The lowest band of a two-dimensional electron in a reversing magnetic field

H = −∂²/∂x² + (−i∂/∂y − A(x))² acts in the continuum plane. The field B = A′ is 2 for x < 0, 0 for 0 < x < 1, −0.5 for 1 < x < 2 and 1 for x > 2, and A(0) = 0. Enclose E, the bottom of the spectrum.

Bounds are rounded outwards (lower ones down, upper ones up), and the least values of G and the parabolas' minima are rounded down. Gaps come from the printed numbers.

Here A = 2x, 0, −½x + 0.5 and x − 2.5 in turn. For ψ = e^(iky)f(x), the potential for f is (A − k)², with lowest level E(k). The commutator of the two velocities gives H ≥ B ≥ −0.5. Keeping some kinetic energy, H ≥ −0.75∂²/∂x² + ½B, a potential with steps 1, 0, −0.25 and 0.5 whose spectrum starts above 0.288.

From above, take f = 4 + 3x − x² on −1 < x < 4, and 0 elsewhere.
x | ∫f² | ∫f′² | ∫Af² | ∫A²f²
−1 to 0 | 181/30 | 49/3 | −97/30 | 284/105
0 to 1 | 811/30 | 13/3 | 0 | 0
1 to 2 | 1141/30 | 1/3 | −1141/120 | 331/105
2 to 4 | 496/15 | 62/3 | 44/15 | 632/105
The best k is ⟨A⟩ ≈ −0.0942, with energy 0.4000 + 0.1140 − 0.0089, so E ≤ 0.506.

At k = −0.1, for any continuous F, expanding ∫(f′ + Ff)² ≥ 0 bounds E(k) by the least of G = F′ − F² + (A + 0.1)².
x | F | G | least
below −0.5 | −0.58 + 1.6x | 1.2736 + 2.256x + 1.44x² | 0.390
−0.5 to −0.25 | −0.64 + 1.48x | 1.0804 + 2.2944x + 1.8096x² | 0.385
−0.25 to 0 | −0.7 + 1.24x | 0.76 + 2.136x + 2.4624x² | 0.379
0 to 0.25 | −0.7 + 0.84x | 0.36 + 1.176x − 0.7056x² | 0.360
0.25 to 0.5 | −0.64 + 0.6x | 0.2004 + 0.768x − 0.36x² | 0.369
0.5 to 0.75 | −0.58 + 0.48x | 0.1536 + 0.5568x − 0.2304x² | 0.374
0.75 to 1 | −0.52 + 0.4x | 0.1396 + 0.416x − 0.16x² | 0.361
1 to 1.25 | −0.48 + 0.36x | 0.4896 − 0.2544x + 0.1204x² | 0.355
1.25 to 1.5 | −0.48 + 0.36x | 0.4896 − 0.2544x + 0.1204x² | 0.359
1.5 to 1.75 | −0.48 + 0.36x | 0.4896 − 0.2544x + 0.1204x² | 0.378
1.75 to 2 | −0.41 + 0.32x | 0.5119 − 0.3376x + 0.1476x² | 0.373
2 to 2.25 | −0.73 + 0.48x | 5.7071 − 4.0992x + 0.7696x² | 0.380
2.25 to 2.5 | −1 + 0.6x | 5.36 − 3.6x + 0.64x² | 0.360
2.5 to 2.75 | −1.2 + 0.68x | 5 − 3.168x + 0.5376x² | 0.353
2.75 to 3 | −1.31 + 0.72x | 4.7639 − 2.9136x + 0.4816x² | 0.357
above 3 | −1.55 + 0.8x | 4.1575 − 2.32x + 0.36x² | 0.419
So E(−0.1) ≥ 0.353, against an uncertified estimate of 0.417.

Outside −4.5 ≤ k ≤ 4, |A − k| ≥ 4 for 0 ≤ x ≤ 2. Any zero of A − k then has 2.5 magnetic lengths of uniform field on each side. Cut out with Neumann ends, that oscillator starts above 0.98|B|, and the potential is higher everywhere else, so E(k) ≥ 0.98. In between, E(k) − k² is a minimum of functions linear in k, so it's concave and lies above its chords. Fine step potentials bound E(k) at each node:
k | E(k) ≥ | parabola below E back to the last node (rounded) | its minimum
−4.5 | 1.999 | – | –
−3.2 | 1.998 | k² + 7.699231k + 16.395538 | 1.575 at −3.85
−2 | 1.924 | k² + 5.1383k + 8.2007 | 1.600 at −2.57
−0.6 | 0.613 | k² + 1.6636k + 1.2511 | 0.559 at −0.83
−0.1 | 0.416 | k² + 0.3060k + 0.4366 | 0.413 at −0.15
0 | 0.427 | k² + 0.2100k + 0.4270 | 0.416 at −0.1
0.2 | 0.495 | k² + 0.1400k + 0.4270 | 0.427 at 0
0.9 | 0.916 | k² − 0.4986k + 0.5547 | 0.492 at 0.25
2 | 0.999 | k² − 2.8245k + 2.6481 | 0.653 at 1.41
3 | 0.999 | k² − 5.0000k + 6.9990 | 0.749 at 2.50
4 | 0.999 | k² − 7.0000k + 12.9990 | 0.749 at 3.50
The weakest stretch, −0.6 to −0.1, gives E ≥ 0.413.

Finite elements at k = −0.117 give E ≤ 0.416452. Adding nodes where the bound is weakest, with each E(k) bounded to five places:
nodes | weakest k | lower | gap/max abs(B) | seconds
2 | −0.19 | −17 | 8.7 | 0.9
4 | 1.93 | −3.3 | 1.9 | 1
7 | −0.63 | 0.03 | 0.19 | 2
11 | −0.15 | 0.4138 | 0.0013 | 4
13 | −0.12 | 0.416409 | 2.2e-5 | 4
With 13 nodes, the parabolas stay above the unrounded upper bound outside [−0.2, −0.1], so any minimizing k lies there.

At k = −0.117, ⟨x⟩ ≈ 1.40, ⟨(A − k)²⟩ ≈ 0.128 and E″ ≈ 1.7, and the regions hold 0.07157, 0.28072, 0.37375 and 0.27396 of the state (uncertified). The band dips at least 0.583 below the bulk Landau level 1.